Sharing out the kinetic energy in H₅⁴⁺ as a piece of the square lattice

Nuclei 1–5, each of charge 1, are fixed in the xy plane at (0,0), (1,0), (1,1), (2,1) and (3,1). An electron in ℝ³, at distances r₁, …, r₅ from them, has H = −½Δ − 1/r₁ − … − 1/r₅ in atomic units. How well do fragments of fewer than 5 nuclei bound its ground energy E from below?

Bounds are rounded outwards (lower ones down, upper ones up). Gaps, and the percentages of them closed, come from the printed bounds.

The point group is Cs, and no two sites are equivalent. The distances are
site | to 1 | to 2 | to 3 | to 4 | to 5
1 | 0 | 1 | 1.41 | 2.24 | 3.16
2 | 1 | 0 | 1 | 1.41 | 2.24
3 | 1.41 | 1 | 0 | 1 | 2
4 | 2.24 | 1.41 | 1 | 0 | 1
5 | 3.16 | 2.24 | 2 | 1 | 0

If H is an average of Hamiltonians with charges on fewer sites, E is at least the average of their ground energies, since H's ground state is a trial state for each of these fragments. Single atoms do best with charge 5 each and the weights 1/5, 1/5, 1/5, 1/5 and 1/5, which gives E ≥ −12.5. For more sites, a search with linear programs picks weights, and charges in steps of 0.5. Beyond pairs it skips some sets of sites, favouring the most spread out. Pairs are certified in spheroidal coordinates, larger fragments by Birman–Schwinger.

With nearest-neighbour pairs:
−½Δ − 3/r₁ − 2/r₂ (sites 1 apart) ≥ −6.651, weight 1/3
−½Δ − 2/r₂ − 3/r₃ (sites 1 apart) ≥ −6.651, weight 1/6
−½Δ − 3/r₃ − 2/r₄ (sites 1 apart) ≥ −6.651, weight 1/6
−½Δ − 2/r₄ − 3/r₅ (sites 1 apart) ≥ −6.651, weight 1/3
The charges add up: (1/3)(3) = 1 on {1}; (1/3)(2) + (1/6)(2) = 1 on {2}; (1/6)(3) + (1/6)(3) = 1 on {3}; (1/6)(2) + (1/3)(2) = 1 on {4}; (1/3)(3) = 1 on {5}. So E ≥ −(1/3)(6.651) − (1/6)(6.651) − (1/6)(6.651) − (1/3)(6.651) ≥ −6.651.

With all pairs:
−½Δ − 2.5/r₁ − 2.5/r₃ (sites 1.41 apart) ≥ −5.267, weight 1/5
−½Δ − 2.5/r₁ − 2.5/r₄ (sites 2.24 apart) ≥ −4.344, weight 1/5
−½Δ − 2.5/r₂ − 2.5/r₄ (sites 1.41 apart) ≥ −5.267, weight 1/5
−½Δ − 2.5/r₂ − 2.5/r₅ (sites 2.24 apart) ≥ −4.344, weight 1/5
−½Δ − 2.5/r₃ − 2.5/r₅ (sites 2 apart) ≥ −4.528, weight 1/5
The charges add up: (1/5)(2.5) + (1/5)(2.5) = 1 on {1}; (1/5)(2.5) + (1/5)(2.5) = 1 on {2}; (1/5)(2.5) + (1/5)(2.5) = 1 on {3}; (1/5)(2.5) + (1/5)(2.5) = 1 on {4}; (1/5)(2.5) + (1/5)(2.5) = 1 on {5}. So E ≥ −(1/5)(5.267) − (1/5)(4.344) − (1/5)(5.267) − (1/5)(4.344) − (1/5)(4.528) ≥ −4.750.

With triples:
−½Δ − 1.5/r₁ − 1.5/r₂ − 2/r₄ (sites 1, 2.24, 1.41 apart) ≥ −4.176, weight 1/4
−½Δ − 2/r₁ − 1/r₃ − 2/r₄ (sites 1.41, 2.24, 1 apart) ≥ −4.112, weight 1/4
−½Δ − 1.5/r₁ − 1.5/r₃ − 2/r₅ (sites 1.41, 3.16, 2 apart) ≥ −3.402, weight 1/12
−½Δ − 1.5/r₂ − 1.5/r₃ − 2/r₅ (sites 1, 2.24, 2 apart) ≥ −3.858, weight 5/12
The charges add up: (1/4)(1.5) + (1/4)(2) + (1/12)(1.5) = 1 on {1}; (1/4)(1.5) + (5/12)(1.5) = 1 on {2}; (1/4)(1) + (1/12)(1.5) + (5/12)(1.5) = 1 on {3}; (1/4)(2) + (1/4)(2) = 1 on {4}; (1/12)(2) + (5/12)(2) = 1 on {5}. So E ≥ −(1/4)(4.176) − (1/4)(4.112) − (1/12)(3.402) − (5/12)(3.858) ≥ −3.963.

With quadruples:
−½Δ − 1/r₁ − 1/r₂ − 1.5/r₃ − 2/r₅ (sites 1, 1.41, 3.16, 1, 2.24, 2 apart) ≥ −3.992, weight 4/15
−½Δ − 1.5/r₁ − 1.5/r₂ − 2/r₄ (sites 1, 2.24, 1.41 apart) ≥ −4.176, weight 1/5
−½Δ − 1.5/r₁ − 1/r₃ − 1/r₄ − 1/r₅ (sites 1.41, 2.24, 3.16, 1, 2, 1 apart) ≥ −3.061, weight 1/9
−½Δ − 2/r₁ − 1.5/r₃ − 1.5/r₄ − 1/r₅ ≥ −4.732, weight 2/15
−½Δ − 1.5/r₂ − 1/r₃ − 1/r₄ − 0.5/r₅ (sites 1, 1.41, 2.24, 1, 2, 1 apart) ≥ −3.297, weight 2/15
−½Δ − 1.5/r₂ − 1/r₃ − 1/r₄ − 1/r₅ ≥ −3.599, weight 7/45
The charges add up: (4/15)(1) + (1/5)(1.5) + (1/9)(1.5) + (2/15)(2) = 1 on {1}; (4/15)(1) + (1/5)(1.5) + (2/15)(1.5) + (7/45)(1.5) = 1 on {2}; (4/15)(1.5) + (1/9)(1) + (2/15)(1.5) + (2/15)(1) + (7/45)(1) = 1 on {3}; (1/5)(2) + (1/9)(1) + (2/15)(1.5) + (2/15)(1) + (7/45)(1) = 1 on {4}; (4/15)(2) + (1/9)(1) + (2/15)(1) + (2/15)(0.5) + (7/45)(1) = 1 on {5}. So E ≥ −(4/15)(3.992) − (1/5)(4.176) − (1/9)(3.061) − (2/15)(4.732) − (2/15)(3.297) − (7/45)(3.599) ≥ −3.871.

All 5 nuclei together, with 10 Sturmian shells each, give −3.7049 ≤ E ≤ −3.6990 in 1.4 s. Gaps are measured from −3.6990.
fragments | site sets tried | lower | gap/(−E) | previous gap closed | added time
atoms | 5 | −12.5 | 238% | – | –
nearest-neighbour pairs | 4 | −6.651 | 80% | 66% | 0.3 s
all pairs | 10 | −4.750 | 28% | 64% | 0.3 s
triples | 6 | −3.963 | 7.1% | 75% | 20 s
quadruples | 4 | −3.871 | 4.6% | 35% | 24 s

By weight, the chosen pairs are 1.86 apart, against 1.65 over all 10 pairs. Searching again without one pair takes −4.750 to −4.903 for {3,5}, −4.853 for {1,4}, −4.853 for {2,5}, −4.755 for {1,3} and −4.755 for {2,4}. The pair bound lets each fragment choose its own state, with these uncertified moments:
state | ⟨−½Δ⟩ | ⟨1/r⟩ at 1 | ⟨1/r⟩ at 2 | ⟨1/r⟩ at 3 | ⟨1/r⟩ at 4 | ⟨1/r⟩ at 5
{1,3}, charges 2.5, 2.5 | 2.80 | 1.61 | – | 1.61 | – | –
{1,4}, charges 2.5, 2.5 | 2.82 | 1.43 | – | – | 1.43 | –
{2,4}, charges 2.5, 2.5 | 2.80 | – | 1.61 | – | 1.61 | –
{2,5}, charges 2.5, 2.5 | 2.82 | – | 1.43 | – | – | 1.43
{3,5}, charges 2.5, 2.5 | 2.76 | – | – | 1.46 | – | 1.46
all 5 | 1.2 | 0.773 | 1.18 | 1.28 | 1.09 | 0.607
On average they pay 2.80 of kinetic energy for 7.55 of attraction, where the real state pays 1.2 for 4.9.

The nuclei repel by at least 7.124, so the −6.651 from nearest-neighbour pairs, unlike the atoms' bound, puts this geometry above −0.5, the energy of hydrogen and 4 distant bare nuclei.